Charge transfer with four strictly correlated electrons on 9 sites of a honeycomb lattice

A finite lattice model has four electrons, at most one per site. Along two unit vectors at 60°, the sites are A (2,0), B (1,1), C (3,1), D (1,2), E (2,2), F (0,3), G (2,3), H (0,4), J (1,4):

   A
  B   C
   D E
  F   G
   H J

The Coulomb pair energy 60/r is rounded to w = 60, 35, 30, 23, 20, 17, 17 at squared distances r² = 1, 3, 4, 7, 9, 12, 13. For 0 ≤ x ≤ 0.9 the mean occupations are ρ = A 0.9 − x, B x, C 0.6, D 0.2, E 0.5, F 0.5, G 0.4, H 0.6, J 0.3. A plan is a mixture of configurations (lists of occupied sites) with these means, and V(x) is the least mean repulsion of any plan.

The pair energies are
   B  C  D  E  F  G  H  J
A 60 35 35 30 23 20 17 17
B    30 60 35 35 23 23 20
C       35 60 23 35 20 23
D          60 60 35 35 30
E             35 60 30 35
F                30 60 35
G                   35 60
H                      60

Lower bounds. For a potential u on the sites, let c be the least of repulsion minus summed u over the 126 configurations. Averaging over a plan gives V(x) ≥ c + Σ u_i ρ_i(x), a line of slope u_B − u_A. Each u below is optimal at the stated x, and a configuration that attains c is in brackets.
1. At x = 0, u = (3, 7, 21, 36, 51, 24, 21, 20, 0) has c = 177 − 80 = 97 (ACDH) and Σuρ = 80.4 + 4x, so V ≥ 177.4 + 4x.
2. At x = 0.9, u = (0, 26, 20, 55, 50, 40, 18, 30, 7) has c = 177 − 105 = 72 (ACDH) and Σuρ = 95.3 + 26x, so V ≥ 167.3 + 26x.
3. Lines 1 and 2 cross at x ≈ 0.46, where u = (0, 20, 20, 49, 50, 37, 18, 27, 7) has c = 177 − 96 = 81 (ACDH) and Σuρ = 90.8 + 20x, so V ≥ 171.8 + 20x.
4. Lines 1 and 3 cross at x = 0.35, where u = (3, 13, 23, 42, 53, 30, 21, 20, 0) has c = 177 − 88 = 89 (ACDH) and Σuρ = 86.8 + 10x, so V ≥ 175.8 + 10x.
5. Lines 2 and 3 cross at x = 0.75, where u = (0, 23, 20, 52, 50, 40, 18, 30, 7) has c = 177 − 102 = 75 (ACDH) and Σuρ = 94.7 + 23x, so V ≥ 169.7 + 23x.
6. Lines 1 and 4 cross at x ≈ 0.27, where u = (3, 9, 23, 38, 53, 26, 21, 20, 0) has c = 177 − 84 = 93 (ACDH) and Σuρ = 84 + 6x, so V ≥ 177 + 6x.

Upper bounds. At both ends, and wherever the highest line changes, a plan attains it:
x = 0: 0.3 AEFJ + 0.2 ACGH + 0.1 ACDH + 0.1 ACEH + 0.1 ACFG + 0.1 AEFH + 0.1 CDGH costs 0.3·175 + 0.2·162 + 0.1·177 + 0.1·192 + 0.1·166 + 0.1·195 + 0.1·195 = 177.4.
Lines 1 and 6, x = 0.4/2 = 0.2: 0.3 AEFJ + 0.2 BCGH + 0.1 ACDH + 0.1 ACEH + 0.1 ACFG + 0.1 AEFH + 0.1 CDGH costs 0.3·175 + 0.2·166 + 0.1·177 + 0.1·192 + 0.1·166 + 0.1·195 + 0.1·195 = 178.2.
Lines 6 and 4, x = 1.2/4 = 0.3: 0.3 AEFJ + 0.2 BCGH + 0.1 ACDH + 0.1 ACFG + 0.1 AEFH + 0.1 BCEH + 0.1 CDGH costs 0.3·175 + 0.2·166 + 0.1·177 + 0.1·166 + 0.1·195 + 0.1·198 + 0.1·195 = 178.8.
Lines 4 and 3, x = 4/10 = 0.4: 0.3 AEFJ + 0.2 BCGH + 0.1 ACDH + 0.1 AEFH + 0.1 BCEH + 0.1 BCFG + 0.1 CDGH costs 0.3·175 + 0.2·166 + 0.1·177 + 0.1·195 + 0.1·198 + 0.1·176 + 0.1·195 = 179.8.
Lines 3 and 5, x = 2.1/3 = 0.7: 0.3 BEFJ + 0.2 BCGH + 0.1 ACDH + 0.1 AEFH + 0.1 BCEH + 0.1 BCFG + 0.1 CDGH costs 0.3·195 + 0.2·166 + 0.1·177 + 0.1·195 + 0.1·198 + 0.1·176 + 0.1·195 = 185.8.
Lines 5 and 2, x = 2.4/3 = 0.8: 0.3 BEFJ + 0.2 BCGH + 0.1 ACDH + 0.1 BCEH + 0.1 BCFG + 0.1 BEFH + 0.1 CDGH costs 0.3·195 + 0.2·166 + 0.1·177 + 0.1·198 + 0.1·176 + 0.1·218 + 0.1·195 = 188.1.
x = 0.9: 0.3 BEFJ + 0.2 BCGH + 0.1 BCDH + 0.1 BCEH + 0.1 BCFG + 0.1 BEFH + 0.1 CDGH costs 0.3·195 + 0.2·166 + 0.1·203 + 0.1·198 + 0.1·176 + 0.1·218 + 0.1·195 = 190.7.
Mixing neighbouring plans attains it in between, so V is exact throughout. Its greatest sag below its end-to-end chord is 3.51, and relative to that the largest gap was 50% with 2 lines, 14% with 3, 4.3% with 4 and 3.8% with 5.

At a kink two potentials are optimal, so their difference stops a combination of counts n from fluctuating:
x | slope | in every optimal plan
0.2 | 4 → 6 | n(AGHJ) = 2
0.3 | 6 → 10 | n(BDF) = 1
0.4 | 10 → 20 | n(ACEG) = 2
0.7 | 20 → 23 | n(BDFH) = 2
0.8 | 23 → 26 | n(BD) = 1
For any bias b between 10 and 20, V(x) − bx is least at x = 0.4.